Barta's bound for the XXZ model on a 7-site fragment of the triangular lattice

For 7 spins 1/2, H = Σ (−SᵢˣSⱼˣ − SᵢʸSⱼʸ − 0.5 SᵢᶻSⱼᶻ) over 8 bonds: 1–2, 1–3, 2–3, 3–4, 4–6, 5–6, 5–7, 6–7. Bound the lowest energy E with total Sᶻ = 1/2, and the step from E to the lowest energy with Sᶻ = 3/2.

Bounds are rounded outwards (lower ones down, upper ones up) unless marked “about”, and the stars' minima are rounded down. Errors and the step's range come from the printed bounds.

Every exchange element is −1/2, though the graph has odd loops, so E ≥ min Hψ/ψ for any ψ > 0 on the 35 configurations with 3 spins down. If a counts antiparallel bonds, ψ = 1 has Hψ/ψ = −1 − 0.25a. As a is at most 6 and averages 8×2×3×4/(7×6) = 32/7, −2.5 ≤ E ≤ −2.142.

Take ψ = tᵃ with t = 1.09. Exchanging an antiparallel bond's spins adds −½t^(the change in a) to the diagonal energy. The worst configuration at each a:
a | configurations | down spins of the worst | Hψ/ψ
6 | 8 | {1,4,5} | 0.5 − ½(2 + 4t⁻¹) ≥ −2.335
5 | 14 | {3,4,5} | 0.25 − ½(3t + 1 + t⁻¹) ≥ −2.344
4 | 7 | {3,4,6} | −½(4t) ≥ −2.180
3 | 4 | {1,3,4} | −0.25 − ½(t³ + t + 1) ≥ −1.943
1 | 2 | {1,2,3} | −0.75 − ½(t³) ≥ −1.398
So E ≥ −2.344. Raising t worsens the row a = 5, and lowering it a = 6. Numerically, those values of a hold 49% and 34% of the true state's weight.

For comparison, a star of d bonds with Sᶻ = m has its lowest level at −Δ/4 − ½√((d+1)²/4 + (Δ² − 1)m²) if |m| ≤ (d − 1)/2, where Δ = −0.5 is the zz coupling. Its polarized states, at Δd/4, lie higher. H is half the sum of the stars of 2 and 3 bonds around every site, with the minima 0.125 − ½√(1.5² − 0.75×0.5²) and 0.125 − 4/4, so E ≥ ½(−5×0.594 − 2×0.875) = −2.36.

The eigenvector certifies −2.240178 ≤ E ≤ −2.240177. Barta's and Rayleigh's bounds, each optimized, with parameters counted after symmetry and errors relative to that upper end:
  tᵃ (1 parameter): −2.341 (4.5%) and −2.209 (1.4%)
  a factor per bond and site (5 parameters): −2.2495 (0.42%) and −2.240112 (0.0029%)
  + pairs at distance 2 (6 parameters): −2.2425 (0.10%) and −2.240162 (<0.001%)
  + all pairs (6 parameters): −2.2425 (0.10%) and −2.240162 (<0.001%)
Rayleigh's best t is about 1.194, and at its unrounded value Barta's bound is about −2.5.

With 2 spins down, such functions give [−2.045401, −2.0454]. So by them alone the step lies between −2.045401 + 2.240162 = 0.194761 and −2.0454 + 2.2425 = 0.1971. That sector's eigenvector certifies [−2.045401, −2.045400], and the two eigenvectors narrow the difference to [0.194776, 0.194778].